A lower bound worked in full for HBCH, (3e, 4o)

The model geometry is linear, with these bond lengths in Å: B–C 1.36; B–H1 1.19; C–H2 1.08. H is the Coulomb Hamiltonian of 3 electrons in the 4 natural orbitals of a ²B₁ CASSCF/cc-pVDZ solution, with 5 inner orbitals (5 a₁) kept full.

Orbitals (C2v labels; main atomic weights):
1 (b₂): π(B–C); C 2p 61%, B 2p 39%
2 (b₁): π(B–C); C 2p 68%, B 2p 32%
3 (b₂): π*(B–C); B 2p 60%, C 2p 39%
4 (b₁): π*(B–C); B 2p 65%, C 2p 32%

With E_pq = Σ_σ a†_pσ a_qσ, and leaving out the constant energy of the nuclei and inner orbitals, H = Σ h_pq E_pq + ½ Σ (pq|rs)(E_pq E_rs − δ_qr E_ps). The integrals below, rounded to whole millihartrees (mEh), define this finite model, whose lower bounds say nothing about the continuum. Those not related to them by permutation symmetry are zero.
h₁₁ = −1192, h₂₂ = −1209, h₃₃ = −859, h₄₄ = −841, h₁₃ = 124, h₂₄ = 103
(11|11) = 443, (22|22) = 462, (33|33) = 459, (44|44) = 461, (11|22) = 413, (11|33) = 435, (11|44) = 403, (22|33) = 408, (22|44) = 438, (33|44) = 423
(12|12) = 19, (13|13) = 123, (14|14) = 12, (23|23) = 12, (24|24) = 118, (34|34) = 18
(11|13) = −60, (11|24) = −52, (12|14) = −3, (12|23) = −5, (12|34) = 16, (13|22) = −64, (13|24) = 96, (13|33) = −38, (13|44) = −28, (14|23) = 12, (22|24) = −73, (23|34) = −2, (24|33) = −37, (24|44) = −31

Enclose its lowest doublet energy E by a trial state and a certificate short enough to check.

Energy bounds are rounded outwards (lower ones down, upper ones up), and floors on eigenvalues and the certificate's constant are rounded down. Gaps come from the printed energies.

The determinant Φ with occupations |2100⟩ has E₀ = 2h₁₁ + h₂₂ + (11|11) + 2(11|22) − (12|12) = −2343. These orthogonal functions have its spin:
E₃₁²Φ/2, with coupling to Φ (13|13) = 123, lies −2h₁₁ + 2h₃₃ − (11|11) + (33|33) − 2(11|22) + 2(22|33) + (12|12) − (23|23) = 679 above it
E₃₁E₄₂Φ, with squared norm 2 and coupling to Φ 2(13|24) − (14|23) = 180
On Φ and these, H − E₀ has the lower triangle [0; 123, 679; 180, 176, 1640]. The coefficients 1, −0.15, −0.09 give E ≤ −2343 − 35.9865/1.0387 ≤ −2377.64. Full CI, which is numerically exact, gives E ≤ −2378.748, so the correlation energy E₀ − E is 35.748 mEh.

On 3 electrons, H is a sum over pairs of K = (h + h′)/2 + v, where h and h′ act on the pair's two electrons and v is their repulsion. A doublet has on average 1.5 singlet and 1.5 triplet pairs. Each costs at least K's lowest eigenvalue for its spin (the D condition). The normalized pair 11 has 2×(−1192)/2 + 443 = −749.0, and 12 has (−1192 − 1209)/2 + 413 ± 19. Here are K's blocks, as rounded lower triangles, each with a floor on its eigenvalues that was proved by exact elimination.
Singlet 11, 13, 22, 24, 33, 44: [−749.0; 2.8, −467.5; 19.0, −7.1, −747.0; −4.2, 28.0, −30.4, −469.0; 123.0, 33.9, 12.0, −2.8, −400.0; 12.0, 0, 118.0, 29.0, 18.0, −380.0] ≥ −799.1
Singlet 12, 14, 23, 34: [−768.5; −3.5, −601.5; −7.0, 112.0, −614.0; 108.0, 34.0, 12.5, −409.0] ≥ −799.4
Triplet 12, 14, 23, 34: [−806.5; 2.5, −625.5; −3.0, −80.0, −638.0; 84.0, 34.0, −16.5, −445.0] ≥ −825.2
Triplet 13, 24: [−713.5; 4.0, −705.0] ≥ −715.1
So E ≥ −1.5×799.4 − 1.5×825.2 = −2436.9, a gap of 163% of the correlation energy.

Holes give the Q condition. The full shell has the Fock elements F₁₁ = −1192 + 443 + 2×413 − 19 + 2×435 − 123 + 2×403 − 12 = 1599, F₂₂ = −1209 + 462 + 2×413 − 19 + 2×408 − 12 + 2×438 − 118 = 1622, F₃₃ = −859 + 459 + 2×435 − 123 + 2×408 − 12 + 2×423 − 18 = 1979, F₄₄ = −841 + 461 + 2×403 − 12 + 2×438 − 118 + 2×423 − 18 = 2000, F₁₃ = −153 and F₂₄ = −174, and the energy tr(h + F) = 3099. Its 5 holes have −F for h and the same repulsion, and form 4 singlet and 6 triplet pairs.
Singlet 11, 13, 22, 24, 33, 44: [−356.5; −30.8, −336.5; 19.0, −7.1, −349.0; −4.2, 28.0, −41.7, −349.5; 123.0, 0.4, 12.0, −2.8, −530.5; 12.0, 0, 118.0, 17.7, 18.0, −539.0] ≥ −606.7
Singlet 12, 14, 23, 34: [−373.3; −11.5, −484.8; −30.8, 112.0, −480.3; 108.0, 10.3, 4.5, −553.8] ≥ −606.8
Triplet 12, 14, 23, 34: [−411.3; −5.5, −508.8; 20.8, −80.0, −504.3; 84.0, 10.3, −8.5, −589.8] ≥ −625.2
Triplet 13, 24: [−582.5; 4.0, −585.5] ≥ −588.3
So E ≥ 3099 − 4×606.8 − 6×625.2 = −3079.4, a gap of 1960%.

Subtracting squares first does better. Let γ_pq = ⟨E_pq⟩ and Γ_pq,rs = Σ_στ ⟨a†_pσ a†_qτ a_sτ a_rσ⟩ = Γ_qp,sr = Γ_rs,pq in a real state, so that ⟨H⟩ = Σ h_pq γ_pq + ½ Σ (pr|qs) Γ_pq,rs. ‖B‖² is ⟨B†B⟩ summed over any spin components, P†_pq = a†_p↑a†_q↓ + a†_q↑a†_p↓ (one term if p = q), and σ_pq = a†_p σ a_q with Pauli's matrices.
s₁ = ‖E₁₃ + 0.76E₂₄ + 0.23E₃₁ + 0.22E₄₂‖² = 0.0529γ₁₁ + 0.0484γ₂₂ + γ₃₃ + 0.5776γ₄₄ + 1.0529Γ₁₃,₃₁ + 0.626Γ₂₄,₄₂ + 0.46Γ₁₁,₃₃ + 0.7896Γ₁₂,₃₄ + 1.6212Γ₁₄,₃₂ + 0.3344Γ₂₂,₄₄
s₂ = ‖P†₂₂ + 0.76P†₁₁ − 0.17P†₂₄‖² = 1.6354 − 0.5776γ₁₁ − 1.0289γ₂₂ − 0.0289γ₄₄ + 0.34γ₂₄ + 0.2888Γ₁₁,₁₁ + 0.5Γ₂₂,₂₂ + 0.0289Γ₂₄,₂₄ + 0.0289Γ₂₄,₄₂ + 0.76Γ₁₁,₂₂ − 0.2584Γ₁₁,₂₄ − 0.34Γ₂₂,₂₄
s₃ = ‖σ₄₄ + 0.74σ₃₃ − 0.71σ₂₄ − 0.24σ₁₃‖² = 1.8156γ₃₃ + 4.5123γ₄₄ − 0.1152Γ₁₃,₁₃ − 0.0576Γ₁₃,₃₁ − 1.0082Γ₂₄,₂₄ − 0.5041Γ₂₄,₄₂ − 1.6428Γ₃₃,₃₃ − 1.48Γ₃₄,₃₄ − 2.96Γ₃₄,₄₃ − 3Γ₄₄,₄₄ + 1.0656Γ₁₃,₃₃ − 0.6816Γ₁₄,₂₃ − 0.3408Γ₁₄,₃₂ + 0.48Γ₁₄,₃₄ + 0.96Γ₁₄,₄₃ + 2.1016Γ₂₃,₃₄ + 1.0508Γ₂₃,₄₃ + 4.26Γ₂₄,₄₄
s₄ = ‖E₂₄ + 0.15E₃₁ + 0.14E₄₂ − 0.09E₂₂‖² = 0.0225γ₁₁ + 0.0277γ₂₂ + γ₄₄ − 0.18γ₂₄ + 0.0225Γ₁₃,₃₁ + 0.0081Γ₂₂,₂₂ + 1.0196Γ₂₄,₄₂ − 0.027Γ₁₂,₃₂ + 0.3Γ₁₂,₃₄ + 0.042Γ₁₄,₃₂ − 0.2052Γ₂₂,₂₄ + 0.28Γ₂₂,₄₄

In ⟨H⟩ − 162.2s₁ − 19.7s₂ − 16.6s₃ − 46.1s₄, these coefficients change:
constant: −1.6354×19.7 ≥ −32.22
γ₁₁: −1192 − 0.0529×162.2 + 0.5776×19.7 − 0.0225×46.1 ≈ −1190.24
γ₂₂: −1209 − 0.0484×162.2 + 1.0289×19.7 − 0.0277×46.1 ≈ −1197.86
γ₃₃: −859 − 162.2 − 1.8156×16.6 ≈ −1051.34
γ₄₄: −841 − 0.5776×162.2 + 0.0289×19.7 − 4.5123×16.6 − 46.1 ≈ −1055.12
γ₂₄: 206 − 0.34×19.7 + 0.18×46.1 = 207.6
Γ₁₁,₁₁: 221.5 − 0.2888×19.7 ≈ 215.81
Γ₁₃,₁₃: 435 + 0.1152×16.6 ≈ 436.91
Γ₁₃,₃₁: 123 − 1.0529×162.2 + 0.0576×16.6 − 0.0225×46.1 ≈ −47.86
Γ₂₂,₂₂: 231 − 0.5×19.7 − 0.0081×46.1 ≈ 220.78
Γ₂₄,₂₄: 438 − 0.0289×19.7 + 1.0082×16.6 ≈ 454.17
Γ₂₄,₄₂: 118 − 0.626×162.2 − 0.0289×19.7 + 0.5041×16.6 − 1.0196×46.1 ≈ −22.74
Γ₃₃,₃₃: 229.5 + 1.6428×16.6 ≈ 256.77
Γ₃₄,₃₄: 423 + 1.48×16.6 ≈ 447.57
Γ₃₄,₄₃: 18 + 2.96×16.6 ≈ 67.14
Γ₄₄,₄₄: 230.5 + 3×16.6 = 280.3
Γ₁₁,₂₂: 19 − 0.76×19.7 ≈ 4.03
Γ₁₁,₂₄: −6 + 0.2584×19.7 ≈ −0.91
Γ₁₁,₃₃: 123 − 0.46×162.2 ≈ 48.39
Γ₁₂,₃₂: −128 + 0.027×46.1 ≈ −126.76
Γ₁₂,₃₄: 192 − 0.7896×162.2 − 0.3×46.1 ≈ 50.1
Γ₁₃,₃₃: −76 − 1.0656×16.6 ≈ −93.69
Γ₁₄,₂₃: 32 + 0.6816×16.6 ≈ 43.31
Γ₁₄,₃₂: 192 − 1.6212×162.2 + 0.3408×16.6 − 0.042×46.1 ≈ −67.24
Γ₁₄,₃₄: −56 − 0.48×16.6 ≈ −63.97
Γ₁₄,₄₃: −0.96×16.6 ≈ −15.94
Γ₂₂,₂₄: −146 + 0.34×19.7 + 0.2052×46.1 ≈ −129.84
Γ₂₂,₄₄: 118 − 0.3344×162.2 − 0.28×46.1 ≈ 50.85
Γ₂₃,₃₄: −4 − 2.1016×16.6 ≈ −38.89
Γ₂₃,₄₃: −74 − 1.0508×16.6 ≈ −91.44
Γ₂₄,₄₄: −62 − 4.26×16.6 ≈ −132.72
Sharing each, unrounded, among its equal moments gives new integrals, and a new K.
Singlet 11, 13, 22, 24, 33, 44: [−758.62; 2.83, −731.74; 4.03, −7.07, −756.30; −0.64, 28.00, −18.41, −695.07; 48.39, 21.43, 12.00, −2.83, −537.80; 12.00, 0, 50.85, −20.45, 18.00, −494.52] ≥ −769.20
Singlet 12, 14, 23, 34: [−762.05; −3.10, −707.68; −6.38, −11.96, −704.60; 37.05, 22.05, −13.26, −538.53] ≥ −769.23
Triplet 12, 14, 23, 34: [−800.05; 2.90, −731.68; −3.62, 55.28, −728.60; 13.05, 37.98, −25.62, −672.80] ≥ −801.40
Triplet 13, 24: [−636.02; 4.00, −649.58] ≥ −650.68
So E ≥ −32.22 − 1.5×769.23 − 1.5×801.40 ≥ −2388.17, a gap of 26%, and with the short trial state −2388.17 ≤ E ≤ −2377.64.

What each square buys, with the weights optimized afresh each time:
square | E ≥ with those up to it | E ≥ with all but it
s₁ | −2403.8 | −2428.3
s₂ | −2395.0 | −2401.7
s₃ | −2391.4 | −2393.5
s₄ | −2388.2 | −2391.4

A semidefinite program over all squares of aa, a†a† and a†a (DQG) certifies −2384.09 (a gap of 15%, in 0.02 s). Adding T1 and T2′, the sums of two squares of cubic operators whose three-electron terms cancel, gives −2380.076 (a gap of 3.7%, in 0.06 s).